A one-dimensional cluster A₃B₂ with contact forces

The real line holds three bosons A of mass 1 and two bosons B of mass 9. H = Σpᵢ²/2mᵢ + Σgᵢⱼδ(xᵢ − xⱼ) over ten pairs (ħ = 1), where g(AA) = 1, g(AB) = −4 and g(BB) = −3. Is A₃B₂ stable, and where is the bottom E of its spectrum?

Decimal bounds, including those on the margin of stability, are rounded outwards (lower ones down, upper ones up). Percentages come from the printed bounds.

A pair of reduced mass μ has the cusp exp(−κ|x|), with κ = −μg: κ(AA) = −1 × 1/2 = −1/2, κ(AB) = 4 × 9/10 = 18/5 and κ(BB) = 3 × 9/2 = 27/2. So AB is bound at −½ × 18/5 × 4 = −36/5 and B₂ is bound at −½ × 27/2 × 3 = −81/4.

Hall–Post: the internal kinetic energy is the sum of the pairs' relative ones with weights (mᵢ + mⱼ)/21, and each weight divides that pair's energy. Dropping the AA repulsion leaves E ≥ −6 × (36/5)/(10/21) − (81/4)/(6/7) = −22869/200 = −114.3450.

Barta: E is at least the least Hψ/ψ of any positive ψ. The product ψ of the ten cusps cancels every δ, and decays in each gap at the rate a = Σκ of the pairs spanning it. With vᵢ = −∂ᵢ ln ψ/mᵢ, the six orderings up to reflection have
ordering | a | v | Hψ/ψ = −Σ½mv² | probability
AAABB | 31/5, 67/5, 108/5, 243/10 | −31/5, −36/5, −41/5, −3/10, 27/10 | −961/50 − 648/25 − 1681/50 − 81/200 − 6561/200 = −11197/100 | 0.1388
AABAB | 31/5, 67/5, 233/10, 243/10 | −31/5, −36/5, −11/10, −1, 27/10 | −961/50 − 648/25 − 1089/200 − 1/2 − 6561/200 = −8389/100 | 0.1286
AABBA | 31/5, 67/5, 233/10, 31/5 | −31/5, −36/5, −11/10, 19/10, 31/5 | −961/50 − 648/25 − 1089/200 − 3249/200 − 961/50 = −1721/20 | 0.5042
ABAAB | 31/5, 233/10, 233/10, 243/10 | −31/5, −19/10, 0, −1, 27/10 | −961/50 − 3249/200 − 1/2 − 6561/200 = −6877/100 | 0.0740
ABABA | 31/5, 233/10, 233/10, 31/5 | −31/5, −19/10, 0, 19/10, 31/5 | −961/50 − 3249/200 − 3249/200 − 961/50 = −7093/100 | 0.1450
BAAAB | 243/10, 233/10, 233/10, 243/10 | −27/10, 1, 0, −1, 27/10 | −6561/200 − 1/2 − 1/2 − 6561/200 = −6661/100 | 0.0094
The least value, in AAABB, proves E ≥ −11197/100 = −111.9700. The probabilities go as 1/Πa, halved for ABABA and BAAAB with no separate mirror image, and averaging with their unrounded values gives E ≤ −85.7149.

The v need not be a gradient. Squaring ∂ᵢ + mᵢvᵢ proves E ≥ −max Σ½mv² whenever the separation speeds of two neighbours, before and after their exchange, add up to at least −2g: −2 for AA, 8 for AB and 6 for BB. The optimum rounds to this, with v reversed and negated in mirror images.
ordering | v | Σ½mv²
AAABB | −5.11, −6.11, −7.11, −0.48, 2.52 | 86.61175
AABAB | −5.69, −6.69, −1.5, −0.13, 2.9 | 86.54455
AABBA | −5.97, −6.97, −1.16, 1.84, 6.81 | 86.58935
ABAAB | −6.27, −2.35, 0.46, −0.54, 3.05 | 86.62055
ABABA | −6.6, −2.19, 0, 2.19, 6.6 | 86.7249
BAAAB | −3.08, 1, 0, −1, 3.08 | 86.3776
In AABBA, for instance, AA has 2 × (−1) = −2, AB has 5.81 + 2.19 = 8 with ABABA, BB has 2 × 3 = 6 and BA has 4.97 + 3.03 = 8 with AABAB. Hence E ≥ −86.7249.

For an upper bound, let the rate in a gap depend freely on the two groups that it separates: a = 6.2 for A–A₂B₂, 24.6 for B–A₃B, 13 for A₂–AB₂, 24.2 for AB–A₂B and 20.2 for B₂–A₃.
ordering | probability | v | Σ½mv² | contacts Σga
AAABB | 0.1529 | −6.2, −6.8, −7.2, −22/45, 41/15 | 103.0 | 6.2 + 13 − 80.8 − 73.8 = −135.4
AABAB | 0.1276 | −6.2, −6.8, −56/45, −0.4, 41/15 | 83.01 | 6.2 − 52 − 96.8 − 98.4 = −241
AABBA | 0.5063 | −6.2, −6.8, −56/45, 2, 6.2 | 86.53 | 6.2 − 52 − 72.6 − 24.8 = −143.2
ABAAB | 0.0686 | −6.2, −2, 0, −0.4, 41/15 | 70.92 | −24.8 − 96.8 + 24.2 − 98.4 = −195.8
ABABA | 0.1360 | −6.2, −2, 0, 2, 6.2 | 74.44 | −24.8 − 96.8 − 96.8 − 24.8 = −243.2
BAAAB | 0.0086 | −41/15, 0.4, 0, −0.4, 41/15 | 67.40 | −98.4 + 24.2 + 24.2 − 98.4 = −148.4
The unrounded entries give E ≤ −86.0264, and sums of 3, 8 and 24 such functions, with identical particles told apart and then symmetrized, give −86.1074, −86.2099 and −86.2461 (4.3 s).

Against E ≤ −86.2461, relative gaps are 33% for Hall–Post, 30% for Barta and 0.42% for the unrounded v, whose bound is −86.6047 (20 ms). Dropping the AA repulsion lowers that to −96.022. Uncertified, the optimum's multipliers (and the trial state) give probability 0.498 (0.500) to AABBA, 0.184 (0.165) to AAABB and 0.123 (0.132) to ABABA, the trial state's three likeliest orderings, while ⟨δ⟩ is 2.89 (2.96) for AA, 5.60 (5.56) for AB and 15.81 (15.96) for BB.

The same bound on the fragments gives thresholds of at least −67.2920 for A + A₂B₂, at least −45.2083 for A₂ + AB₂, −81/4 for B₂ + A₃, at least −20.0197 for AB + A₂B and at least −17.0847 for B + A₃B. So A₃B₂ is stable, by at least 18.9541, or about 22% of |E|.